Weighted Anderson clusters for a spin-½ Heisenberg strip with three sites, two triangles and three squares per cell

Each cell n ∈ ℤ has spins aₙ, bₙ and cₙ of length ½ (ħ = 1), and

H = Σₙ [aₙ·cₙ + aₙ·aₙ₊₁ + cₙ·cₙ₊₁ + aₙ·bₙ₊₁ + bₙ·aₙ₊₁ + bₙ·cₙ₊₁ + cₙ·bₙ₊₁].

Bound the ground-state energy per cell, e, by sharing each coupling among its copies in a finite cluster, equally and then optimally.

Gaps come from the printed, rounded bounds.

If the translates of K add up to H, then e is at least K's lowest level. All bounds are verified and rounded outwards. On the consecutive sites a₁, b₁, c₁, a₂, b₂, c₂ (written a₁…c₂), equal shares give

K = (1/2) (a₁·c₁ + a₂·c₂) + a₁·a₂ + c₁·c₂ + a₁·b₂ + b₁·a₂ + b₁·c₂ + c₁·b₂.

The sectors of K begin at −(7 + 2√3)/4 ≈ −2.61603 for total spin 0 (5 multiplets), −1.985 for 1 (9), −0.25 for 2 (5) and 1.75 for 3 (1). So e ≥ −2.617.

On b₁…b₃, equal shares give

K = a₂·c₂ + a₂·a₃ + c₁·c₂ + a₂·b₃ + (1/2) (b₁·a₂ + b₂·a₃ + c₁·b₂ + c₂·b₃) + b₁·c₂.

The sectors of K begin at −2.428 for total spin ½ (14 multiplets), −1.954 for 3/2 (14), −0.685 for 5/2 (6) and 1.75 for 7/2 (1). So e ≥ −2.428.

The lowest multiplet has ⟨b₁·a₂⟩ = −0.11 and ⟨b₂·a₃⟩ = −0.41; ⟨c₁·b₂⟩ = −0.41 and ⟨c₂·b₃⟩ = −0.11. To first order, moving part of a positive coupling to a copy with a higher mean raises the level. Optimizing and rounding gives

K = a₂·c₂ + a₂·a₃ + c₁·c₂ + a₂·b₃ + b₁·a₂ + b₁·c₂ + c₂·b₃.

The sectors of K begin at −2.289 for total spin ½, −2.289 for 3/2, −0.868 for 5/2 and 1.75 for 7/2. The lowest is a root of 256λ⁴ + 768λ³ + 224λ² − 528λ − 199. So e ≥ −2.289. These shares leave b₂ out altogether.

Matrix-product states of bond dimension χ give e ≤ −1.458 (χ = 2), −1.704 (χ = 4), −1.815 (χ = 8), −1.834 (χ = 16), −1.842 (χ = 32) and −1.843 (χ = 48). For 12 of the 23 clusters tried, picked by their results, the table has the lower bound with equal shares, that level's total spin, and the bound with optimized shares. A gap is the distance to −1.843 as a fraction of |e| ≈ 1.843.

cluster | spins | states | equal shares | total spin | gap | optimized | gap | time
a₁…c₂ | 6 | 64 | −2.617 | 0 | 42% | −2.617 | 42% | 0.02 s
b₁…b₃ | 7 | 128 | −2.428 | ½ | 32% | −2.289 | 24% | 0.06 s
a₁…b₃ | 8 | 256 | −2.225 | 1 | 21% | −2.170 | 18% | 0.08 s
a₁…c₃ | 9 | 512 | −2.000 | 3/2 | 8.5% | −1.987 | 7.8% | 0.1 s
a₁…a₄ | 10 | 1024 | −2.063 | 1 | 12% | −1.987 | 7.8% | 0.4 s
b₁…b₄ | 10 | 1024 | −2.195 | 0 | 19% | −2.051 | 11% | 0.5 s
c₁…c₄ | 10 | 1024 | −2.063 | 1 | 12% | −1.987 | 7.8% | 0.4 s
a₁…b₄ | 11 | 2048 | −2.078 | ½ | 13% | −1.982 | 7.5% | 0.6 s
a₁…c₄ | 12 | 4096 | −2.040 | 0 | 11% | −1.975 | 7.2% | 2 s
a₁…a₅ | 13 | 8192 | −2.040 | ½ | 11% | −1.953 | 6.0% | 1 s
a₁…b₅ | 14 | 16384 | −1.997 | 1 | 8.4% | −1.927 | 4.6% | 5 s
b₁…c₅ | 14 | 16384 | −1.997 | 1 | 8.4% | −1.927 | 4.6% | 5 s

So −1.927 ≤ e ≤ −1.843. The lower bound comes from the row a₁…b₅, by a separate certificate that is not printed. Optimized, a₁…c₃ already beats the −1.997 of 14 spins with equal shares.

On b₁…c₅, the rounded shares below, listed from left to right, prove e ≥ −1.932. This cluster's −1.927 in the table above uses the shares before rounding. At the optimum, some state of the lowest level gives all copies of a term one mean. The means are uncertified.

term | copies' means at equal shares | new shares | common mean at the optimum | trial state
aₙ·cₙ | 0.15, 0.15, 0.07, 0.10 | 0.36, 0.19, 0.26, 0.19 | 0.145 | 0.142
aₙ·aₙ₊₁ | −0.38, −0.31, −0.48 | 0.29, 0.49, 0.22 | −0.375 | −0.360
cₙ·cₙ₊₁ | −0.40, −0.36, −0.30, −0.49 | 0.15, 0.34, 0.35, 0.16 | −0.368 | −0.360
aₙ·bₙ₊₁ | −0.42, −0.37, −0.34 | 0.3, 0.44, 0.26 | −0.350 | −0.316
bₙ·aₙ₊₁ | −0.37, −0.25, −0.24, −0.34 | 0.1, 0.28, 0.45, 0.17 | −0.319 | −0.316
bₙ·cₙ₊₁ | −0.36, −0.38, −0.26, −0.31 | 0.18, 0.22, 0.4, 0.2 | −0.340 | −0.316
cₙ·bₙ₊₁ | −0.48, −0.27, −0.28, −0.30 | 0.06, 0.39, 0.36, 0.19 | −0.320 | −0.316

Periodic rings have the uncertified energies per cell −1.3388 for 3 cells (above [−1.927, −1.843]), −1.9647 for 4 (below) and −1.6477 for 5 (above).

With coupling J on cₙ·bₙ₊₁, the cluster b₁…b₃ has these rounded best shares. The upper bounds use χ ≤ 16.

J | equal-share bound | shares of bₙ·aₙ₊₁ | cₙ·bₙ₊₁ | e ≥ | e ≤
0.25 | −2.331 | 1, 0 | 0, 0.25 | −2.137 | −1.658
0.5 | −2.340 | 1, 0 | 0, 0.5 | −2.164 | −1.702
1.5 | −2.592 | 0.75, 0.25 | 0.25, 1.25 | −2.491 | −2.019
2 | −2.811 | 0.6, 0.4 | 0.4, 1.6 | −2.733 | −2.256